Raising a lower bound one operator at a time: the out-of-plane π and unpaired electrons of the anion [B-]=C=N with its C–N bond stretched to 2.25 Å, with one electron removed

The anion CHBN⁻ (SMILES [B-]=C=N), with its C–N bond stretched from 1.33 to 2.25 Å. It lies in the xy plane. Bond lengths in Å: B–C 1.36. We keep 4 electrons in 4 localized ROHF/def2-SVP orbitals of the triplet, and freeze the other 16. Filled in the mean field: 1 = πz(B–C). Half filled: 2 = pz(N), 3 = π(B–C). Empty: 4 = πz*(B–C).

Let a_p and b_p remove an up and a down electron from orbital p, and E_pq = a_p†a_q + b_p†b_q. Then H = Σ h_pq E_pq + ½ Σ (pq|rs) (E_pq E_rs − δ_qr E_ps) is defined by these rounded integrals, with h_pq = h_qp and (pq|rs) = (qp|rs) = (rs|pq). Any others are set to zero. That can drop small repulsion integrals, apart from their mean field, which we add to h. With that and the rounding, this H is only a model of the active space. Energies are in millihartree.
h11 = −1213, h22 = −917, h33 = −1242, h44 = −772, h12 = 5, h14 = 170, h24 = −1
(11|11) = 455, (11|22) = 200, (11|33) = 428, (11|44) = 408, (22|22) = 678, (22|33) = 204, (22|44) = 171, (33|33) = 488, (33|44) = 385, (44|44) = 445
(12|12) = 5, (13|13) = 21, (14|14) = 102, (24|24) = 2, (34|34) = 11
(11|12) = −22, (11|14) = −67, (22|12) = 36, (22|14) = −36, (22|24) = 23, (33|12) = −19, (33|14) = −70, (33|24) = 2, (44|12) = −22, (44|14) = 6, (44|24) = −7
(12|24) = 2, (13|23) = −2, (13|34) = −7, (14|24) = −10

Here we take one electron away, and keep the same orbitals and geometry.

E₀ is the lowest energy of this finite-basis H for N↑ = 2 up and N↓ = 1 down electrons. Write u_p = a_p†a_p and d_p = b_p†b_p for the occupations. ⟨H⟩ is linear in the moments, the expectation values of normal-ordered products, which make up the reduced density matrices (RDMs). As H is real, we can take the state to be real, so that a product and its adjoint have the same moment. Minimizing ⟨H⟩ over all values of the moments that meet a chosen set of necessary conditions is a semidefinite program, and gives a lower bound (the variational 2-RDM method, or bootstrap).

The N-representability conditions that we impose are:
- Sum rules: ⟨(N↑ − 2)X⟩ = ⟨(N↓ − 1)X⟩ = 0, where X is 1, a_p†a_q or b_p†b_q.
- Box bounds: a product of occupations has a moment between 0 and 1, and any other moment is within ±0.5.
- ⟨A†A⟩ ≥ 0 for each single operator A that is a product of one or two creators or annihilators.
- The square O†O has ⟨O†O⟩ ≥ 0 for every real combination O of the operators in a chosen basis, so that their moment matrix ⟨A†B⟩ is positive semidefinite. It has a block for each way of changing N↑ and N↓: a†a (with b†b and 1), a†b, b†a, aa, ba, bb, a†a†, a†b†, b†b†, a, b, a† and b†. Complete blocks give the P (pair), Q (hole pair) and G (particle–hole) conditions.

This H is small enough to diagonalize, so we do that first. To make a trial state, we take the main kets of the exact lowest state, and optimize and round their amplitudes. This trial state, which we don't normalize, gives an upper bound. In its kets, pq creates the singlet pair a_p†b_q† + a_q†b_p†, pp creates a_p†b_p†, and a lone p creates a_p†.
ψ = 50|12 3⟩ + 23|13 2⟩ + 14|11 3⟩ − 9|24 3⟩ − 4|34 2⟩ − 3|22 3⟩ − |14 3⟩
Its energy is U ≈ −2582.556. The orbitals hold 1.02, 0.95, 1.00 and 0.03 electrons. By the gap we mean U minus the lower bound, and by a gain or loss a rise or fall of the lower bound. We also solve with complete blocks beforehand, and use that bound and E₀ to judge our progress and decide when to stop.

We start with the operators that act on a single orbital:
Complete blocks: a, b, a†, b†
Block a†a: 1, u1, u2, u3, u4, d1, d2, d3, d4
Block a†b: a1†b1, a2†b2, a3†b3, a4†b4
Block b†a: b1†a1, b2†a2, b3†a3, b4†a4
Block ba: b1a1, b2a2, b3a3, b4a4
Block a†b†: a1†b1†, a2†b2†, a3†b3†, a4†b4†
The bound is then −3186.

At each step we look for single operators or small groups that would rule out the current minimizer, and shortlist them, mainly by cheap estimates that use ψ. We try each candidate by solving again, and keep the one that raises the bound most per operator. Those that we show or work through are picked afterwards: the winner, and a sample that favours large gains and violations. Choices are made before rounding, and ties or very near ties are broken arbitrarily. Gains, losses and computed bounds follow from the rounded gaps, so a very small gain or loss shows as zero. Moments, matrix entries, weights and other diagnostics are each rounded from unrounded values, so they can disagree in the last digits, or show as zero when small. Numbers are computed in floating point unless they are called proved. Proved bounds are rounded outwards, and the windows between them come from the printed numbers. By the minimizer we mean the optimal moments, taken near their analytic centre if they aren't unique.

In tables, O combines the new operators, and perhaps some already in the basis, so that its square has a negative average at the minimizer.

Steps 1 to 5, showing only what we keep:
step | gap | add | O | ⟨O†O⟩ | in ψ | gain
1 | 603 | a1†a4 | a1†a4 + d4 | −1.0 | 0.03 | 125
2 | 478 | b1†b4 | b1†b4 + 0.7 u4 − 0.7 d3 | −1.4 | 0.08 | 147
3 | 331 | a2†b1 | a2†b1 − 0.8 a2†b2 | −1.2 | 0.17 | 79
4 | 252.2 | a1†a2 | a1†a2 − 0.9 d4 + 0.8 a1†a4 | −1.4 | 0.21 | 68.2
5 | 184.0 | b2†b4 | b2†b4 − 0.7 u4 − 0.7 b1†b4 | −1.4 | 0.02 | 50.0

The dual solution is a certificate: it writes ⟨H⟩ as the bound plus nonnegative terms, such as weighted squares. A term's slack is its value in ψ, so the slacks add up to the gap and show where the bound, or ψ, falls short. In a tight certificate, an operator's square can therefore have a large weight only if the operator nearly annihilates ψ. A certificate's split into squares isn't unique, so squares that we quote in different places can come from different splits.

Step 6. The gap is 134.0. We try 36 candidates, and show 12.
Slack in each block or other part of the certificate, leaving out any that rounds to zero: box bounds 113, single operators 1, a†a 14, a†b 2, ba 3, b 1.
Terms with most slack, taking at most one from each block: 42(0.5 + ⟨d2a2†a4⟩) has 21; 36(0.5 + ⟨u2b1†b2⟩) has 17; the square of d2 + 0.71 a1†a2 + 0.48 u2 − 0.57 + … with weight 69 has 12.
(a) The minimizer has ⟨a1†b4†b3a3⟩ = 0.5 (0.00 in ψ; coefficient −14 in ⟨H⟩, counting every term with this moment), ⟨u1⟩ = 0.72, ⟨u3⟩ = 0.94, ⟨d3⟩ = 0.06, ⟨d4⟩ = 0.02, ⟨u1d4⟩ = 0 and ⟨u3d3⟩ = 0.00. For O = a3†b3† − 0.8 a1†b4†,
⟨O†O⟩ = [1 − ⟨u3⟩ − ⟨d3⟩ + ⟨u3d3⟩] + 0.64[1 − ⟨u1⟩ − ⟨d4⟩ + ⟨u1d4⟩] − 1.6⟨a1†b4†b3a3⟩ = 0.00 + 0.17 − 0.80 = −0.63, against 0.13 in ψ.
Adding a1†b4† would constrain ⟨a1†b4†b3a3⟩, whose box-bound term has slack 7. It gains 6.6.
(b) The minimizer has ⟨a2†b1†b4a4⟩ = 0.5 (0.00 in ψ; coefficient −20 in ⟨H⟩), ⟨d4a2†a4⟩ = 0.5 (0.00 in ψ; coefficient −14 in ⟨H⟩), ⟨u2⟩ = 0.30, ⟨u2u4⟩ = 0.04 and ⟨d1d4⟩ = 0. For O = a4†a2 − 0.8 b1†b4 − 0.8 d4,
⟨O†O⟩ = [⟨u2⟩ − ⟨u2u4⟩] + 0.64[⟨d4⟩ − ⟨d1d4⟩] + 0.64⟨d4⟩ − 1.6⟨a2†b1†b4a4⟩ − 1.6⟨d4a2†a4⟩ = 0.26 + 0.01 + 0.01 − 0.80 − 0.80 = −1.32, against 0.32 in ψ.
Adding a4†a2 would constrain ⟨d2a2†a4⟩, ⟨a2†b1†b4a4⟩, ⟨d4a2†a4⟩ and ⟨d1a2†a4⟩, whose box-bound terms have slack 21 + 10 + 9 + 2 = 42. It gains 40.5.
Gains from other candidates: a2†a4 → 34.1; a2†a4, a4†a2 and b2†b1 → 68.7; a1†b4 → 8.9; a2†b4 → 9.1; a4†b1 → 9.2; a4†b2 → 1.4; b1†a2 and b1†a4 → 20.1; b1†a4 → 8.5; b1a4 → 10.0; b2a4 → 22.6.
We keep a4†a2, which moves an electron from pz(N) to πz*(B–C). The new certificate has a4†a2 in the square of d2 + 0.67 u2 − 0.33 b1†b4 + 0.21 a4†a2 − 1.08 + …, with weight 144, and its cross terms with a4†a2 supply all of the coefficient −20 of ⟨a2†b1†b4a4⟩ in ⟨H⟩.

Step 7. The gap is 93.5. We try 32 candidates, and show 11.
Terms with most slack: 36(0.5 + ⟨u2b1†b2⟩) has 17; the square of d2 + 0.59 u2 + 0.42 a1†a2 − 0.77 + … with weight 136 has 10; 20(0.5 − ⟨a1†b2†b4a4⟩) has 10.
(a) The minimizer has ⟨a2†b2†b1a4⟩ = −0.5 (0.00 in ψ; coefficient 4 in ⟨H⟩), ⟨u2b1†b2⟩ = −0.5 (−0.02 in ψ; coefficient 72 in ⟨H⟩), ⟨u2⟩ = 0.41, ⟨d1⟩ = 0.34, ⟨u2u4⟩ = 0.01 and ⟨d1d2⟩ = 0. For O = b2†b1 + 0.7 u2 + 0.7 a4†a2,
⟨O†O⟩ = [⟨d1⟩ − ⟨d1d2⟩] + 0.49⟨u2⟩ + 0.49[⟨u2⟩ − ⟨u2u4⟩] + 1.4⟨u2b1†b2⟩ + 1.4⟨a2†b2†b1a4⟩ = 0.34 + 0.20 + 0.20 − 0.70 − 0.70 = −0.66, against 0.51 in ψ.
Adding b2†b1 would constrain ⟨u2b1†b2⟩, ⟨u3b1†b2⟩ and ⟨a2†b2†b1a4⟩, whose box-bound terms have slack 17 + 4 + 2 = 23. It gains 22.2.
(b) The minimizer has ⟨a1†b3†b4a3⟩ = 0.5 (0.03 in ψ; coefficient −14 in ⟨H⟩), ⟨a1†b4†b3a3⟩ = 0.5 (0.00 in ψ; coefficient −14 in ⟨H⟩), ⟨u1⟩ = 0.68, ⟨d3⟩ = 0.12, ⟨d4⟩ = 0.02, ⟨u1u3⟩ = 0.57 and ⟨d3d4⟩ = 0. For O = a3†a1 − 0.8 b3†b4 − 0.7 b4†b3,
⟨O†O⟩ = [⟨u1⟩ − ⟨u1u3⟩] + 0.64[⟨d4⟩ − ⟨d3d4⟩] + 0.49[⟨d3⟩ − ⟨d3d4⟩] − 1.6⟨a1†b3†b4a3⟩ − 1.4⟨a1†b4†b3a3⟩ = 0.11 + 0.01 + 0.06 − 0.80 − 0.70 = −1.32, against 0.15 in ψ.
Adding a3†a1, b3†b4 and b4†b3 would constrain ⟨a1†b4†b3a3⟩ and ⟨a1†b3†b4a3⟩, whose box-bound terms have slack 7 + 7 = 14. They gain 11.8, though none of them helps alone.
(c) The minimizer has ⟨u1d4⟩ = 0 and ⟨u3d3⟩ = 0.00. For O = b4a1 − b3a3,
⟨O†O⟩ = ⟨u1d4⟩ + ⟨u3d3⟩ − 2⟨a1†b4†b3a3⟩ = 0.00 + 0.00 − 1.00 = −1.00, against less than 0.01 in ψ.
Adding b4a1 would constrain ⟨a1†b4†b3a3⟩, whose box-bound term has slack 7. It gains 7.4.
Gains from other candidates: a4†a1 → 13.3; a1†b2 → 11.2; a4†b1 → 10.0; b2a1, b1a2 and b1a4 → 53.7; b1a4 → 9.5; b2a4 → 1.1; a1†b2† → 2.8; a1†b4† → 6.7.
We keep b2†b1, which moves an electron from πz(B–C) to pz(N).

Step 8. The gap is 71.3. We try 33 candidates, and show 10.
(a) The minimizer has ⟨a1†b4†b3a3⟩ = 0.5 (0.00 in ψ; coefficient −14 in ⟨H⟩), ⟨u1⟩ = 0.68, ⟨u3⟩ = 0.88, ⟨d3⟩ = 0.12, ⟨d4⟩ = 0.01, ⟨u1d4⟩ = 0 and ⟨u3d3⟩ = 0.01. For O = a3†b3† − 0.8 a1†b4†,
⟨O†O⟩ = [1 − ⟨u3⟩ − ⟨d3⟩ + ⟨u3d3⟩] + 0.64[1 − ⟨u1⟩ − ⟨d4⟩ + ⟨u1d4⟩] − 1.6⟨a1†b4†b3a3⟩ = 0.01 + 0.20 − 0.80 = −0.59, against 0.13 in ψ.
Adding a1†b4† would constrain ⟨a1†b4†b3a3⟩, whose box-bound term has slack 7. It gains 6.8.
(b) The minimizer has ⟨a1†b2†b3a3⟩ = 0.5 (0.00 in ψ; coefficient −4 in ⟨H⟩), ⟨a1†b2†b4a4⟩ = 0.5 (0.00 in ψ; coefficient −20 in ⟨H⟩), ⟨u1d2⟩ = 0.51, ⟨u4d4⟩ = 0.01 and ⟨a3†b3†b4a4⟩ = 0.01. For O = b2a1 − b3a3 − b4a4,
⟨O†O⟩ = ⟨u1d2⟩ + ⟨u3d3⟩ + ⟨u4d4⟩ − 2⟨a1†b2†b3a3⟩ − 2⟨a1†b2†b4a4⟩ + 2⟨a3†b3†b4a4⟩ = 0.51 + 0.01 + 0.01 − 1.00 − 1.00 + 0.02 = −1.45, against 0.61 in ψ.
Adding b2a1 would constrain ⟨a1†b2†b4a4⟩ and ⟨a1†b2†b3a3⟩, whose box-bound terms have slack 10 + 2 = 12. It gains 22.7.
(c) The minimizer has ⟨a3†b3†b1a4⟩ = 0.5 (0.00 in ψ; coefficient −14 in ⟨H⟩) and ⟨u4d1⟩ = 0.01. For O = b3a3 − b1a4,
⟨O†O⟩ = ⟨u3d3⟩ + ⟨u4d1⟩ − 2⟨a3†b3†b1a4⟩ = 0.01 + 0.01 − 1.00 = −0.98, against less than 0.01 in ψ.
Adding b1a4 would constrain ⟨a3†b3†b1a4⟩, whose box-bound term has slack 7. It gains 7.8.
Gains from other candidates: a2†a1 → 9.2; a2†a4 → 6.0; a1†b2 → 11.9; a1†b4 → 9.0; a4†b1 → 10.1; b4a1 → 7.6; a4†b1† → 7.0.
We keep b2a1, which takes a pair from πz(B–C) and pz(N). The new certificate has b2a1 in the square of b2a2 − 0.54 b4a4 − 0.27 b1a1 + 0.07 b2a1 + …, with weight 275, and its cross terms with b2a1 supply 37 of the coefficient 72 of ⟨d2a1†a2⟩ in ⟨H⟩.

Step 9. The gap is 48.6. We try 30 candidates, and show 8.
Terms with most slack: 14(0.5 − ⟨a1†b4†b3a3⟩) has 7; 14(0.5 − ⟨a3†b3†b1a4⟩) has 7.
(a) The minimizer has ⟨a3†b3†b1a4⟩ = 0.5 (0.00 in ψ; coefficient −14 in ⟨H⟩), ⟨u3d3⟩ = 0.00 and ⟨u4d1⟩ = 0. For O = b3a3 − b1a4,
⟨O†O⟩ = ⟨u3d3⟩ + ⟨u4d1⟩ − 2⟨a3†b3†b1a4⟩ = 0.00 + 0.00 − 1.00 = −1.00, against less than 0.01 in ψ.
Adding b1a4 would constrain ⟨a3†b3†b1a4⟩, whose box-bound term has slack 7.0. It gains 9.0.
(b) The minimizer has ⟨a3†b1†b3a4⟩ = 0.5 (0.03 in ψ; coefficient −14 in ⟨H⟩), ⟨a2†b1†b2a4⟩ = −0.5 (−0.06 in ψ; coefficient 4 in ⟨H⟩), ⟨a2†b3†b2a3⟩ = 0.05 (0.29 in ψ; coefficient 0 in ⟨H⟩), ⟨d1⟩ = 0.40, ⟨d2⟩ = 0.35, ⟨d3⟩ = 0.23 and ⟨u2d2⟩ = 0.00. For O = a4†b1 + 0.8 a3†b3 − 0.7 a2†b2,
⟨O†O⟩ = [⟨d1⟩ − ⟨u4d1⟩] + 0.64[⟨d3⟩ − ⟨u3d3⟩] + 0.49[⟨d2⟩ − ⟨u2d2⟩] − 1.6⟨a3†b1†b3a4⟩ + 1.4⟨a2†b1†b2a4⟩ + 1.12⟨a2†b3†b2a3⟩ = 0.40 + 0.15 + 0.17 − 0.80 − 0.70 + 0.06 = −0.72, against 0.82 in ψ.
Adding a4†b1 would constrain ⟨a3†b1†b3a4⟩ and ⟨a2†b1†b2a4⟩, whose box-bound terms have slack 6.6 + 1.8 = 8.4. It gains 9.1.
Gains from other candidates: a2†a4 → 8.2; a1†b4 → 8.5; b1†a4 → 7.9; b4a1 → 7.6; b4a1, b1a2 and b1a4 → 21.6; a4†b1† → 6.8.
We keep a4†b1, which moves an electron from πz(B–C) to πz*(B–C) and flips its spin.

Step 10. The gap is 39.5. We try 28 candidates, and show 6.
The off-diagonal moments that lower the minimizer's energy most, relative to ψ, are ⟨b1†b4⟩ = −0.08 (−0.04 in ψ; coefficient 340 in ⟨H⟩), ⟨d2a2†a4⟩ = −0.21 (0.01 in ψ; coefficient 46 in ⟨H⟩) and ⟨a1†b4†b3a3⟩ = 0.5 (0.00 in ψ; coefficient −14 in ⟨H⟩).
add | O | ⟨O†O⟩ | in ψ | gain
a4†a1 | u4 + 0.7 b1†b4 + 0.3 a4†a1 | −0.018 | 0.017 | 3.2
a1†b3, a3†b4 | a1†b3 + a3†b4 | −1.0 | <0.01 | 6.9
a1†b4 | a1†b4 + 0.8 a3†b3 | −0.61 | 0.046 | 8.4
b1a4 | b3a3 − b1a4 | −1.0 | <0.01 | 8.8
a1†b4† | a3†b3† − 0.7 a1†b4† | −0.50 | 0.10 | 6.7
a1†b4†, a4†b1† | a3†b3† − 0.6 a1†b4† − 0.5 a4†b1† | −0.82 | 0.26 | 14.9
We keep b1a4, which takes a pair from πz(B–C) and πz*(B–C). Since b1a4 takes an electron from the nearly empty πz*(B–C), it nearly annihilates ψ, and its square averages to only 0.0002 there. The new certificate has b1a4 in the square of b4a4 + 0.5 b1a4 + 0.25 b1a1 − 0.07 b3a3 + …, with weight 205, and its cross terms with b1a4 supply all of the coefficient −14 of ⟨a3†b3†b1a4⟩ in ⟨H⟩.

Step 11. The gap is 30.7. We try 27 candidates.
Slack by part: box bounds 19.4, single operators 0.9, a†a 6.6, a†b 2.5, ba 0.8, a 0.5.
Terms with most slack: 14(0.5 − ⟨a1†b4†b3a3⟩) has 7; 14(0.5 − ⟨a1†b3†b4a3⟩) has 7.
As a check, we then solve for each operator not yet in block a†a, with these gains: a1†a3 → 0.0; a2†a1 → 2.0; a2†a3 → 0.0; a2†a4 → 4.9; a3†a1 → 0.0; a3†a2 → 0.0; a3†a4 → 0.0; a4†a1 → 1.7; a4†a3 → 0.0; b1†b2 → 2.9; b1†b3 → 0.0; b2†b3 → 0.0; b3†b1 → 0.0; b3†b2 → 0.0; b3†b4 → 0.0; b4†b1 → 1.7; b4†b2 → 1.3; b4†b3 → 0.0.
And for each not yet in block a†b: a1†b2 → 2.2; a1†b3 → 0.0; a1†b4 → 9.5; a2†b3 → 0.0; a2†b4 → 0.4; a3†b1 → 0.0; a3†b2 → 0.0; a3†b4 → 0.0; a4†b2 → 0.7; a4†b3 → 0.0.
And for each not yet in block ba: b3a1 → 0.0; b4a1 → 8.5; b1a2 → 4.5; b3a2 → 0.0; b4a2 → 2.1; b1a3 → 0.0; b2a3 → 0.0; b4a3 → 0.0; b2a4 → 4.9; b3a4 → 0.0.
The best of these is also the best of our candidates. We keep a1†b4, which moves an electron from πz*(B–C) to πz(B–C) and flips its spin. Since a1†b4 takes an electron from the nearly empty πz*(B–C), it nearly annihilates ψ, and its square averages to only 0.0061 there. The new certificate has a1†b4 in the square of a4†b4 − 0.96 a1†b4 + 0.16 a4†b1 − 0.07 a3†b3 + …, with weight 99, and its cross terms with a1†b4 supply all of the coefficient −14 of ⟨a1†b3†b4a3⟩ in ⟨H⟩.

Step 12. The gap is 21.22. We try 26 candidates, and show 8.
Terms with most slack: 14(0.5 − ⟨a1†b4†b3a3⟩) has 7; the square of d2 + 0.37 u2 + 0.36 d1 − 0.38 + … with weight 200 has 3.9.
Off the diagonal, the energy is lowered most by ⟨b1†b4⟩ = −0.068 (−0.036 in ψ; coefficient 340 in ⟨H⟩), ⟨a1†b4†b3a3⟩ = 0.5 (0.00 in ψ; coefficient −14 in ⟨H⟩) and ⟨d2a2†a4⟩ = −0.14 (0.01 in ψ; coefficient 46 in ⟨H⟩).
add | O | ⟨O†O⟩ | in ψ | gain
a1†a3, b2†b3, b3†b4 | a1†a3 − b3†b4 − 0.6 b2†b3 | −1.1 | 0.24 | 7.10
a1†a3, b3†b4 | b3†b4 − 0.7 a1†a3 | −0.50 | 0.11 | 5.68
b1†b2 | a1†a4 + 0.9 b1†b4 + 0.4 b1†b2 + 0.2 u2 + 0.2 d2 | −0.044 | 0.085 | 2.75
a1†b2 | a1†b2 + 0.8 a3†b3 | −0.62 | 0.080 | 2.23
a4†b2 | a2†b1 + a4†b4 − 0.7 a2†b2 + 0.4 a4†b2 + 0.3 a4†b1 | −0.038 | 0.24 | 0.53
b2†a1 | b2†a1 + 0.8 b3†a3 − 0.3 b1†a1 | −0.081 | 0.80 | 0.21
b4a1 | b4a1 − b3a3 | −1.0 | <0.01 | 7.98
a1†b4† | a3†b3† − 0.7 a1†b4† | −0.51 | 0.10 | 6.74
We keep b4a1, which takes a pair from πz(B–C) and πz*(B–C). To see why b4a1 and b2a1 go together, note that b4a1|14 3⟩ = b2a1|12 3⟩. These kets have amplitudes −1 and 50 in ψ, so they cancel in b4a1 + 0.02 b2a1. Its square averages to 0 in ψ, against 0.00024 for b4a1 alone. The new certificate has b4a1 in the square of b4a1 + 0.64 b1a4 + 0.63 b4a4 − 0.07 b3a3 + 0.04 b2a1 + …, with weight 96, and its cross terms with b4a1 supply all of the coefficient −14 of ⟨a1†b4†b3a3⟩ in ⟨H⟩.

Step 13. The gap is 13.24. We try 26 candidates.
Slack by part: box bounds 4.0, single operators 1.3, a†a 4.8, a†b 2.1, ba 0.6, a 0.4.
Off the diagonal, the energy is lowered most by ⟨b1†b4⟩ = −0.068 (−0.036 in ψ; coefficient 340 in ⟨H⟩), ⟨d2a2†a4⟩ = −0.13 (0.01 in ψ; coefficient 46 in ⟨H⟩) and ⟨a1†b3†b1a3⟩ = −0.30 (−0.15 in ψ; coefficient 42 in ⟨H⟩).
As a check, we then solve for each operator not yet in block a†a, with these gains: a1†a3 → 0.00; a2†a1 → 0.07; a2†a3 → 0.00; a2†a4 → 3.95; a3†a1 → 0.00; a3†a2 → 0.00; a3†a4 → 0.00; a4†a1 → 1.57; a4†a3 → 0.00; b1†b2 → 2.14; b1†b3 → 0.00; b2†b3 → 0.00; b3†b1 → 0.00; b3†b2 → 0.00; b3†b4 → 0.00; b4†b1 → 0.45; b4†b2 → 0.13; b4†b3 → 0.00.
And for each not yet in block a†b: a1†b2 → 2.10; a1†b3 → 0.00; a2†b3 → 0.00; a2†b4 → 1.04; a3†b1 → 0.00; a3†b2 → 0.00; a3†b4 → 0.00; a4†b2 → 0.47; a4†b3 → 0.00.
And for each not yet in block b†a: b1†a2 → 0.00; b1†a3 → 0.00; b1†a4 → 1.00; b2†a1 → 0.30; b2†a3 → 0.00; b2†a4 → 0.01; b3†a1 → 0.00; b3†a2 → 0.00; b3†a4 → 0.00; b4†a1 → 0.26; b4†a2 → 0.00; b4†a3 → 0.00.
The best of these is also the best of our candidates. We keep a2†a4, which moves an electron from πz*(B–C) to pz(N).

Step 14. The gap is 9.29. We try 22 candidates, and show 8.
Terms with most slack: 4.0(0.5 − ⟨a2†b1†b3a3⟩) has 2.0; 4.0(0.5 − ⟨a1†b3†b2a3⟩) has 1.9; the square of u2 − 0.83 a1†a4 + 0.79 u3 − 1.54 + … with weight 21 has 1.4.
(a) The minimizer has ⟨a1†b3†b2a3⟩ = 0.5 (0.02 in ψ; coefficient −4 in ⟨H⟩), ⟨d2⟩ = 0.52, ⟨d3⟩ = 0.17, ⟨u1d2⟩ = 0.52 and ⟨u3d3⟩ = 0.00. For O = a1†b2 + 0.8 a3†b3,
⟨O†O⟩ = [⟨d2⟩ − ⟨u1d2⟩] + 0.64[⟨d3⟩ − ⟨u3d3⟩] − 1.6⟨a1†b3†b2a3⟩ = 0.00 + 0.11 − 0.80 = −0.69, against 0.080 in ψ.
Adding a1†b2 would constrain ⟨a1†b3†b2a3⟩, whose box-bound term has slack 1.9. It gains 2.23.
(b) The minimizer has ⟨a2†b1†b3a3⟩ = 0.5 (0.00 in ψ; coefficient −4 in ⟨H⟩) and ⟨u2d1⟩ = 0.26. For O = b3a3 − 0.8 b1a2,
⟨O†O⟩ = ⟨u3d3⟩ + 0.64⟨u2d1⟩ − 1.6⟨a2†b1†b3a3⟩ = 0.00 + 0.17 − 0.80 = −0.63, against 0.11 in ψ.
Adding b1a2 would constrain ⟨a2†b1†b3a3⟩, whose box-bound term has slack 2.0. It gains 4.34.
(c) The minimizer has ⟨u2⟩ = 0.43, ⟨u2u3⟩ = 0.25 and ⟨d1d3⟩ = 0. For O = a3†a2 − b1†b3,
⟨O†O⟩ = [⟨u2⟩ − ⟨u2u3⟩] + [⟨d3⟩ − ⟨d1d3⟩] − 2⟨a2†b1†b3a3⟩ = 0.18 + 0.17 − 1.00 = −0.65, against 0.27 in ψ.
Adding a3†a2 and b1†b3 would constrain ⟨a2†b1†b3a3⟩, whose box-bound term has slack 2.0. They gain 1.21, though neither helps alone.
Gains from other candidates: a1†a3 and b2†b3 → 1.05; a4†a1 → 1.16; a2†b3 and a3†b1 → 2.00; a2†b1† → 1.94; a4†b1† → 0.71.
We keep b1a2, which takes a pair from πz(B–C) and pz(N). The new certificate has b1a2 in the square of b2a2 − 0.6 b4a4 − 0.32 b4a1 + 0.07 b1a2 + …, with weight 240, and its cross terms with b1a2 supply 35 of the coefficient 72 of ⟨u2b1†b2⟩ in ⟨H⟩.

Step 15. The gap is 4.95. We try 22 candidates, and show 9.
(a) The minimizer has ⟨a1†b3†b2a3⟩ = 0.5 (0.02 in ψ; coefficient −4 in ⟨H⟩), ⟨d2⟩ = 0.57, ⟨d3⟩ = 0.16, ⟨u1d2⟩ = 0.57 and ⟨u3d3⟩ = 0.00. For O = a1†b2 + 0.9 a3†b3,
⟨O†O⟩ = [⟨d2⟩ − ⟨u1d2⟩] + 0.81[⟨d3⟩ − ⟨u3d3⟩] − 1.8⟨a1†b3†b2a3⟩ = 0.00 + 0.13 − 0.90 = −0.77, against 0.10 in ψ.
Adding a1†b2 gains 2.62.
(b) The minimizer has ⟨u3⟩ = 0.82, ⟨u1u3⟩ = 0.59 and ⟨d2d3⟩ = 0. For O = b2†b3 − 0.9 a1†a3,
⟨O†O⟩ = [⟨d3⟩ − ⟨d2d3⟩] + 0.81[⟨u3⟩ − ⟨u1u3⟩] − 1.8⟨a1†b3†b2a3⟩ = 0.16 + 0.19 − 0.90 = −0.55, against 0.27 in ψ.
Adding a1†a3 and b2†b3 gains 1.10, though neither helps alone.
(c) The minimizer has ⟨u1d3⟩ = 0.16, ⟨u3d1⟩ = 0.25, ⟨u3d2⟩ = 0.56, ⟨u3b1†b2⟩ = 0.13 and ⟨a1†b3†b1a3⟩ = −0.18. For O = b3a1 − 0.7 b2a3 + 0.5 b1a3,
⟨O†O⟩ = ⟨u1d3⟩ + 0.49⟨u3d2⟩ + 0.25⟨u3d1⟩ − 1.4⟨a1†b3†b2a3⟩ + ⟨a1†b3†b1a3⟩ − 0.7⟨u3b1†b2⟩ = 0.16 + 0.27 + 0.06 − 0.70 − 0.18 − 0.09 = −0.48, against 0.21 in ψ.
Adding b3a1, b1a3 and b2a3 gains 1.77, though none of them helps alone.
Gains from other candidates: a4†a1 → 0.86; b2†a1 → 0.43; b4a2 → 0.31; a1†b3†, a3†b1† and a3†b2† → 1.55; a1†b3† and a3†b2† → 1.10; a4†b1† → 0.58.
We keep a1†b2, which moves an electron from pz(N) to πz(B–C) and flips its spin.

Step 16. The gap is 2.331. We try 22 candidates.
Terms with most slack: the square of d2 + 0.53 u2 + 0.47 d1 − 0.68 + … with weight 135 has 0.7; the square of a2†b1 − 0.66 a1†b2 + 0.41 a1†b1 + 0.35 a1†b4 + … with weight 62 has 0.7.
As a check, we then solve for each operator not yet in block a†a, with these gains: a1†a3 → 0.000; a2†a1 → 0.745; a2†a3 → 0.000; a3†a1 → 0.000; a3†a2 → 0.000; a3†a4 → 0.000; a4†a1 → 0.320; a4†a3 → 0.000; b1†b2 → 1.073; b1†b3 → 0.000; b2†b3 → 0.000; b3†b1 → 0.000; b3†b2 → 0.000; b3†b4 → 0.000; b4†b1 → 0.189; b4†b2 → 0.033; b4†b3 → 0.000.
And for each not yet in block a†b: a1†b3 → 0.000; a2†b3 → 0.000; a2†b4 → 0.316; a3†b1 → 0.000; a3†b2 → 0.000; a3†b4 → 0.000; a4†b2 → 0.807; a4†b3 → 0.000.
And for each not yet in block a†b†: a1†b2† → 0.029; a1†b3† → 0.000; a1†b4† → 0.000; a2†b1† → 0.138; a2†b3† → 0.000; a2†b4† → 0.000; a3†b1† → 0.000; a3†b2† → 0.000; a3†b4† → 0.000; a4†b1† → 0.385; a4†b2† → 0.000; a4†b3† → 0.000.
The best of these is also the best of our candidates. We keep b1†b2, which moves an electron from pz(N) to πz(B–C).

If a square averages to −v at the minimizer, forcing it up to zero should raise the bound by about kv²/2, where k is its stiffness. A new operator often gains more than that, since it allows other squares too. One extra solve gives the stiffness of every square: 1/k = gᵀ(∇²Φ)⁻¹g, where g is the gradient of that average with respect to the independent moments, and Φ = −μ Σ log det is the interior-point solver's barrier, summed over the blocks and scalar inequalities, at the central path's point with μ = gap/200. These estimates can be a poor guide, so we leave them out at steps where box bounds account for much of the gap, and out of a step's table, or its set of worked examples, if that has an estimate far above the gap.

Step 17. The gap is 1.258. We try 22 candidates, and show 9.
Terms with most slack: the square of d2 + 0.75 a1†a4 + 0.6 u2 − 0.74 + … with weight 122 has 0.31; the square of a3†b3 − 0.69 a1†b1 + 0.37 a4†b1 − 0.33 a2†b1 + … with weight 22 has 0.29.
(a) The minimizer has ⟨d4a2†a4⟩ = 0.013 (0.000 in ψ; coefficient −14 in ⟨H⟩). For A = d4, B = a2†a4 and C = b4†b1,
⟨A†A⟩ = ⟨d4⟩ = 0.0082
⟨A†B⟩ = ⟨d4a2†a4⟩ = 0.0127, ⟨B†B⟩ = ⟨u4⟩ − ⟨u2u4⟩ = 0.023
⟨A†C⟩ = ⟨b1†b4⟩ = −0.041, ⟨B†C⟩ = ⟨a2†b1†b4a4⟩ = −0.005, ⟨C†C⟩ = ⟨d1⟩ − ⟨d1d4⟩ = 0.24
So O = A − 0.4B + 0.2C has ⟨O†O⟩ = −0.0043, against 0.0041 in ψ.
Adding b4†b1 would give the enlarged matrix the lowest eigenvalue −0.0063, whose eigenvector's square has stiffness 14000, which suggests a gain of 0.28. It gains 0.201.
(b) The minimizer has ⟨a2†b1†b2a4⟩ = −0.01 (−0.06 in ψ; coefficient 4 in ⟨H⟩) and ⟨u4d1⟩ = 0.011 (0.000 in ψ). For A = b1†a4, B = b1†a1 and C = b2†a2,
⟨A†A⟩ = ⟨u4⟩ − ⟨u4d1⟩ = 0.015
⟨A†B⟩ = ⟨a1†a4⟩ − ⟨d1a1†a4⟩ = −0.140, ⟨B†B⟩ = ⟨u1⟩ − ⟨u1d1⟩ = 0.74
⟨A†C⟩ = −⟨a2†b1†b2a4⟩ = 0.014, ⟨B†C⟩ = −⟨a1†b2†b1a2⟩ = −0.29, ⟨C†C⟩ = ⟨u2⟩ − ⟨u2d2⟩ = 0.35
So O = A + 0.2B + 0.2C has ⟨O†O⟩ = −0.015, against 0.010 in ψ.
Adding b1†a4 would give eigenvalue −0.024 and stiffness 660, so we expect 0.19. It gains 0.638.
(c) The minimizer has ⟨u4b1†b2⟩ = 0.031 (0.002 in ψ; coefficient −44 in ⟨H⟩), ⟨u4d1⟩ = 0.011 and ⟨u4d2⟩ = 0.013. For O = b1a4 − b2a4,
⟨O†O⟩ = ⟨u4d1⟩ + ⟨u4d2⟩ − 2⟨u4b1†b2⟩ = 0.011 + 0.013 − 0.062 = −0.038, against 0.016 in ψ.
Adding b2a4 would give eigenvalue −0.045 and stiffness 5.4, so we expect 0.005. It gains 0.495.
Gains from other candidates: a2†a1 → 0.375; a4†a1 → 0.372; b4a2 → 0.275; a1†b2† → 0.051; a1†b4† and a4†b1† → 0.342; a4†b1† → 0.132.
We keep b1†a4, which moves an electron from πz*(B–C) to πz(B–C) and flips its spin. Note that b1†a4|24 3⟩ = b1†a1|12 3⟩. These kets have amplitudes −9 and 50 in ψ, so they cancel in b1†a4 + 0.18 b1†a1. Its square averages to 0.00001 in ψ, against 0.024 for b1†a4 alone. The new certificate has b1†a4 in the square of b1†a4 + 0.19 b1†a1 + 0.03 b2†a2 + …, with weight 170, and its cross terms with b1†a4 supply 65 of the coefficient 340 of ⟨a1†a4⟩ in ⟨H⟩.

With 17 operators added, the bound is −2583.176 and the gap is 0.620. We stop here to keep the program small.

To judge what completing one block would gain, we can add up kv²/2 over the negative eigenvectors that it would have at the last minimizer:
block | lowest eigenvalue | Σ kv²/2 | gain
a†a | −0.012 | 0.35 | 0.467
a†b | −0.017 | 0.008 | 0.295
b†a | −0.011 | 0.003 | 0.236
aa | −0.0038 | 0.019 | 0.028
ba | −0.022 | <0.001 | 0.402
bb | −0.0047 | 0.016 | 0.077
a†a† | −0.0038 | 0.019 | 0.028
a†b† | −0.013 | 0.001 | 0.214
b†b† | 0.13 | 0 | 0.000
Completing every block, which gives all of P, Q and G, would leave a gap of 0.137. Adding the T1 and T2 conditions as well, ⟨O†O + OO†⟩ ≥ 0 for every cubic O, would leave 0.137.

To see which of the first 16 choices still matter, we take each out of the final basis in turn:
operators | gain when added | loss if removed now
a1†a4 | 125 | 52.5
b1†b4 | 147 | 36.7
a2†b1 | 79 | 1.849
a1†a2 | 68.2 | 27.44
b2†b4 | 50.0 | 30.6
a4†a2 | 40.5 | 0.021
b2†b1 | 22.2 | 1.154
b2a1 | 22.7 | 14.45
a4†b1 | 9.1 | 0.875
b1a4 | 8.8 | 7.71
a1†b4 | 9.5 | 8.66
b4a1 | 7.98 | 7.07
a2†a4 | 3.95 | 3.88
b1a2 | 4.34 | 2.82
a1†b2 | 2.62 | 2.193
b1†b2 | 1.073 | 1.360

Call an orbital full if it holds over 1.5 electrons in ψ, empty if under 0.5, and otherwise half-full. This is what the bound loses when a whole class of operators is taken out of the basis, leaving aside the constant and any linear operators:
takes electrons from | puts them into | operators | loss
half-full | half-full | 17 | 265.2
empty | half-full | 6 | 159.1
half-full | empty | 2 | 0.937
empty | empty | 4 | 11.50
half-full, half-full | – | 5 | 46.8
empty, half-full | – | 2 | 15.04
empty, empty | – | 1 | 26.32
– | half-full, half-full | 3 | 0.014
– | empty, empty | 1 | 0.000

A cheaper search takes the candidate with the highest score per operator at each step, without trying the others. Let −v be the lowest eigenvalue that the candidate's block would have at the minimizer, and s the average in ψ of that eigenvector's square. From the same start, each score picks up to 13 operators, and stops sooner if it finds no candidate that fits. These are its picks, and the gap after each:
By the violation v: a2†b1 → 522; b1†b4 → 397; b2†b4 → 359; a1†a4 → 204.1; a1†a2 → 134.0; a4†a2 → 93.5; b1a4 → 84.0; a1†b2 → 71.1; b1a2 → 50.2; b2a4 → 41.3; a1†b4 → 32.7; b2a1 → 18.15; b4a1 → 9.96.
By the relative violation v/(v + s): b4a1 → 505; b1a4 → 423; b4a2 → 378; b1†b4 → 322; b2a4 → 267.0; b2†b4 → 258.2; a1†a4 → 203.8; b1a2 → 131.6; a1†b2† → 89.3; a2†a4 → 81.8; a2†b1 → 54.4; b2†b1 → 54.2; b2a1 → 20.16.
By their product v²/(v + s): b1†b4 → 478; a2†a4 → 435; b2†b4 → 392; a1†a4 → 238.8; a2†b1 → 170.3; a1†b2† → 113.4; b4a1 → 104.1; b1a4 → 94.7; b1a2 → 65.3; b2a4 → 59.9; a2†a1 → 32.2; a1†b2 → 27.65; a1†b4 → 20.23.
The search above left 9.29 after 13 operators.

The sum-of-squares certificate for the conditions that we chose, rounded to rational numbers and verified in exact arithmetic, proves E₀ ≥ −2583.176. These are some of its main squares:
weight | operator | slack
202 | a4†b4 − 0.54 a1†b4 + 0.17 a4†b1 − 0.12 a1†b2 + … | 0.01
201 | a1†a4 + 0.46 b1†b4 + 0.32 d2 − 0.34 + … | 0.08
170 | b1†a4 + 0.19 b1†a1 + 0.03 b2†a2 + … | 0.06
157 | d2 + 0.88 u2 + 0.21 a1†a2 − 0.95 + … | 0.10
27 | a3†b3 − 0.82 a1†b1 + 0.19 a4†b1 + 0.05 a1†b2 + … | 0.05
15 | u3 + 0.82 d3 − 0.63 b1†b4 − 1.26 + … | 0.03
Note that a1†a4|24 3⟩ = d2|12 3⟩. These kets have amplitudes −9 and 50 in ψ, so they cancel in a1†a4 + 0.18 d2. Its square averages to 0.0049 in ψ, against 0.024 for a1†a4 alone.

With the trial state, we have proved −2583.176 ≤ E₀ ≤ −2582.555, a window of 0.621. Our earlier diagonalization gave E₀ ≈ −2582.693, so the lower bound is off by 0.483 and the upper by 0.138.